Density-matrix bounds for ClNC as the N–Cl bond stretches, (10e, 9o)

The model geometry is linear, with these bond lengths in Å: C–N 1.18; N–Cl 1.62. From there N–Cl is set to r = 1.4, 1.62, 1.9, 2.3, 2.8, 3.2 and 4 Å, the pieces moving rigidly. At each point H is the Coulomb Hamiltonian of 10 electrons in the 9 natural orbitals of a ¹A₁ CASSCF/cc-pVDZ solution, with 10 inner orbitals (6 a₁, 2 b₁, 2 b₂) kept full. This finite model is defined by its integrals in double precision, and its lower bounds say nothing about the continuum.

Orbitals at 1.62 Å (C2v labels; main atomic weights):
1 (a₁): σ(C–N); C 2s 73%, N 2s 16%
2 (a₁): σ(C–N); C 2p 55%, N 2s 24%
3 (a₁): σ(N–Cl); Cl 3p 42%, N 2p 35%
4 (b₁), 5 (b₂): π(C–N); N 2p 67%, C 2p 32%
6 (b₁), 7 (b₂): π*(C–N); C 2p 64%, N 2p 30%
8 (a₁): σ*(N–Cl); Cl 3p 45%, N 2s 26%
9 (a₁): σ*(C–N); C 2p 32%, N 2p 27%, C 2s 20%

E(r) is H's lowest singlet eigenvalue, in millihartree (mEh) from −551.718 hartree. The correlation energy will mean its depth below the restricted Hartree–Fock solution of H that is reached from Φ, the closed-shell determinant of these orbitals with most weight in that state. How do the lower bounds hold up along this path, and do MP2 or coupled cluster fall below them?

Energy bounds are rounded outwards (lower ones down, upper ones up), and MP2, CCSD and CCSD(T) energies towards E. The bounds' gaps, and the percentages that follow, come from the printed numbers.

⟨H⟩ is linear in the one- and two-electron density matrices (the moments), so its minimum under conditions that every state obeys is a lower bound, here certified in interval arithmetic. The minimizing moments are called the optimum. With annihilators a, occupations n = a†a and their total N, ⟨B†B⟩ ≥ 0 for any linear combination B of monomials aa (D), a†a† (Q) or a†a (G). For aaa (T1) or a†aa (T2), the three-electron terms cancel in ⟨B†B + BB†⟩ ≥ 0. The moments are spin-invariant, and obey the sum rules ⟨X(N − 10)⟩ = ⟨XS_z⟩ = 0 for X = 1 or a†a.

Full CI gives the trial state Ψ (¹A₁), which is numerically exact, so the gaps below are the lower bounds' own slack.
r | natural occupations | weight of Φ | correlation energy | E ≤
1.4 Å | 1.99 1.98 1.98 1.95 1.95 0.05 0.05 0.02 0.01 | 0.93 | 139 | −86.068
1.62 Å | 1.99 1.98 1.97 1.95 1.95 0.06 0.06 0.03 0.02 | 0.92 | 152 | −152.167
1.9 Å | 1.99 1.97 1.94 1.94 1.93 0.08 0.06 0.06 0.02 | 0.89 | 172 | −138.249
2.3 Å | 1.99 1.94 1.92 1.92 1.66 0.38 0.08 0.08 0.02 | 0.74 | 231 | −107.20
2.8 Å | 1.99 1.95 1.92 1.92 1.27 0.75 0.09 0.09 0.02 | 0.56 | 305 | −101.58
3.2 Å | 1.99 1.96 1.92 1.92 1.14 0.88 0.08 0.08 0.02 | 0.50 | 342 | −100.17
4 Å | 1.99 1.96 1.92 1.92 1.05 0.98 0.08 0.08 0.02 | 0.41 | 378 | −98.94

Lower bounds, with each gap as a share of the correlation energy:
r | DQ | DQG | DQG+T1 | DQG+T1+T2
1.4 Å | −1083 (717%) | −102.65 (12%) | −93.50 (5.3%) | −86.794 (0.52%)
1.62 Å | −1350 (788%) | −173.2 (14%) | −161.82 (6.4%) | −153.099 (0.61%)
1.9 Å | −1537 (813%) | −168.6 (18%) | −151.97 (8.0%) | −139.650 (0.81%)
2.3 Å | −1660 (672%) | −151.3 (19%) | −127.01 (8.6%) | −109.93 (1.2%)
2.8 Å | −1622 (498%) | −144.0 (14%) | −121.25 (6.4%) | −104.17 (0.85%)
3.2 Å | −1590 (436%) | −141.7 (12%) | −119.33 (5.6%) | −102.66 (0.73%)
4 Å | −1555 (385%) | −140.1 (11%) | −117.79 (5.0%) | −101.39 (0.65%)
mean seconds | 0.3 | 0.4 | 0.9 | 6.6

Next is the DQG optimum, uncertified. An eigenvalue is the least value of a condition's mean square over B with coefficients of norm 1 (– if above −10⁻⁵). At 2.8 Å, 3.2 Å and 4 Å another singlet is so close that the optimum may resemble a mixture of states.
r | DQG gap | largest difference from Ψ's occupations | T1 eigenvalue | T2 eigenvalue | gap closed by T1
1.4 Å | 16.582 | 0.010 | −0.0074 | −0.010 | 55%
1.62 Å | 21.033 | 0.013 | −0.0089 | −0.014 | 54%
1.9 Å | 30.351 | 0.051 | −0.017 | −0.027 | 55%
2.3 Å | 44.1 | 0.086 | −0.029 | −0.040 | 55%
2.8 Å | 42.42 | 0.068 | −0.032 | −0.036 | 54%
3.2 Å | 41.53 | 0.080 | −0.032 | −0.035 | 54%
4 Å | 41.16 | 0.099 | −0.032 | −0.035 | 54%

At 1.62 Å, Ψ has the leading weights |222220000⟩ 0.924, |222111100⟩ 0.015, |222022000⟩ 0.011 (digits are occupations of that point's natural orbitals, in order). The DQG optimum violates T1, for example on orbitals 2 [σ(C–N)], 3 [σ(N–Cl)] and 8 [σ*(N–Cl)]. Take B₁ = a₃↓a₃↑a₂↑, B₂ = a₈↓a₈↑a₂↑ and B₃ = a₈↓a₈↑a₃↑ (braces are anticommutators).
rounded mean of | Ψ | DQG
{B₁†, B₁} = n₂↑n₃↑n₃↓ + (1−n₂↑)(1−n₃↑)(1−n₃↓) = 1 − n₂↑ − n₃↑ − n₃↓ + n₂↑n₃↑ + n₂↑n₃↓ + n₃↑n₃↓ | 0.9721 | 0.9761
{B₂†, B₂} = n₂↑n₈↑n₈↓ + (1−n₂↑)(1−n₈↑)(1−n₈↓) | 0.0148 | 0.0121
{B₃†, B₃} = n₃↑n₈↑n₈↓ + (1−n₃↑)(1−n₈↑)(1−n₈↓) | 0.0033 | 0.0002
{B₁†, B₂} = [n₂↑ + (1−n₂↑)]a†₃↑a†₃↓a₈↓a₈↑ = a†₃↑a†₃↓a₈↓a₈↑ | −0.0860 | −0.0956
{B₁†, B₃} = −[n₃↑ + (1−n₃↑)]a†₂↑a†₃↓a₈↓a₈↑ = −a†₂↑a†₃↓a₈↓a₈↑ | 0.0105 | 0.0261
{B₂†, B₃} = [n₈↑n₈↓ − (1−n₈↑)(1−n₈↓)]a†₂↑a₃↑ = −(1 − n₈↑ − n₈↓)a†₂↑a₃↑ | 0.0000 | 0.0002
For B = B₁ + 5B₂ − 9B₃, the last column gives ⟨B†B + BB†⟩ = 0.9761 + 25×0.0121 + 81×0.0002 − 10×0.0956 − 18×0.0261 − 90×0.0002 = −0.1490, against 0.5604 in Ψ. Alone, this 3×3 block gains next to nothing.

That optimum also violates T2, for example on orbitals 1 [σ(C–N)], 4 [π(C–N)] and 7 [π*(C–N)]. Take B₁ = a†₄↑a₇↑a₁↑ and B₂ = a†₄↓a₇↓a₁↑.
rounded mean of | Ψ | DQG
{B₁†, B₁} = n₁↑(1−n₄↑)n₇↑ + (1−n₁↑)n₄↑(1−n₇↑) = n₄↑ − n₁↑n₄↑ + n₁↑n₇↑ − n₄↑n₇↑ | 0.0064 | 0.0026
{B₂†, B₂} = n₁↑(1−n₄↓)n₇↓ + (1−n₁↑)n₄↓(1−n₇↓) | 0.0061 | 0.0023
{B₁†, B₂} = −[n₁↑ + (1−n₁↑)]a†₄↓a†₇↑a₇↓a₄↑ = −a†₄↓a†₇↑a₇↓a₄↑ | −0.0022 | −0.0045
In the last column the cross term's size exceeds the Cauchy–Schwarz limit √(0.0026×0.0023) = 0.0024. For B = B₁ + B₂, ⟨B†B + BB†⟩ = 0.0026 + 0.0023 − 2×0.0045 = −0.0041, against 0.0081 in Ψ. Alone, this 2×2 block gains next to nothing.

At 2.3 Å, where the DQG gap is largest in mEh, Ψ has the leading weights |222220000⟩ 0.738, |222202000⟩ 0.148, |211221100⟩ 0.013. The DQG optimum violates T1, for example on orbitals 3 [π(C–N)] and 7 [π*(C–N)]. For B = a₇↑a₃↓a₃↑, {B†, B} = n₃↑n₃↓n₇↑ + (1−n₃↑)(1−n₃↓)(1−n₇↑) = 1 − n₃↑ − n₃↓ − n₇↑ + n₃↑n₃↓ + n₃↑n₇↑ + n₃↓n₇↑ has the mean 0.004 in Ψ, but −0.010 in that optimum. Alone, this inequality gives E ≥ −151.1, closing 0.5% of the gap.

That optimum also violates T2, for example on orbitals 4 [π(C–N)], 6 [σ*(N–Cl)] and 8 [π*(C–N)]. For B = a†₆↓a₈↑a₄↑, {B†, B} = n₄↑(1−n₆↓)n₈↑ + (1−n₄↑)n₆↓(1−n₈↑) = n₆↓ − n₄↑n₆↓ + n₄↑n₈↑ − n₆↓n₈↑ has the mean 0.005 in Ψ, but −0.009 in that optimum. Alone, this inequality gains next to nothing.

At 4 Å, Ψ has the leading weights |222220000⟩ 0.405, |222202000⟩ 0.378, |222211000⟩ 0.108. The DQG optimum violates T2, for example on orbitals 4 [π(C–N)] and 7, 8 [π*(C–N)]. For B = a†₇↑a₈↑a₄↑, {B†, B} = n₄↑(1−n₇↑)n₈↑ + (1−n₄↑)n₇↑(1−n₈↑) = n₇↑ − n₄↑n₇↑ + n₄↑n₈↑ − n₇↑n₈↑ has the mean 0.009 in Ψ, but −0.010 in that optimum. Alone, this inequality, the better of two tried, gives E ≥ −139.5, closing 1.5% of the gap.

MP2, CCSD (iterated from the CISD amplitudes) and CCSD(T) are floating-point values for the same H, on the restricted Hartree–Fock solution that Φ relaxes to. A value below a lower bound is marked with the first rung that shows it. Unmarked values lie above E.
r | HOMO–LUMO gap (hartree) | MP2 | CCSD | CCSD(T)
1.4 Å | 0.86 | −81.2 | −83.7 | −85.02
1.62 Å | 0.83 | −145.7 | −149.3 | −150.95
1.9 Å | 0.57 | −126.1 | −133.8 | −136.63
2.3 Å | 0.34 | −65.7 | −89.4 | −106.32
2.8 Å | 0.23 | −38.2 | −74.3 | −121.8 < DQG+T1
3.2 Å | 0.17 | −46.7 | −74.1 | −129.4 < DQG+T1
4 Å | 0.12 | −96.5 | −75.1 | −130.0 < DQG+T1
CCSD(T) is below this H's exact energy at 2.8 Å, 3.2 Å and 4 Å, at 4 Å by at least −101.39 − (−130.0) = 28.61 mEh (7.6% of the correlation energy).

One point's lower bound and another's upper bound enclose E(4 Å) − E(1.62 Å), which the trial energies put at 53.227.
conditions | at least | at most | width over that
DQG | −140.1 − (−152.167) = 12.067 | −98.94 − (−173.2) = 74.26 | 117%
DQG+T1 | −117.79 − (−152.167) = 34.377 | −98.94 − (−161.82) = 62.88 | 54%
DQG+T1+T2 | −101.39 − (−152.167) = 50.777 | −98.94 − (−153.099) = 54.159 | 6.4%
DQG+T1 proves that 1.62 Å is the lowest of these points in this orbital space, whereas DQG cannot rule out 1.9 Å.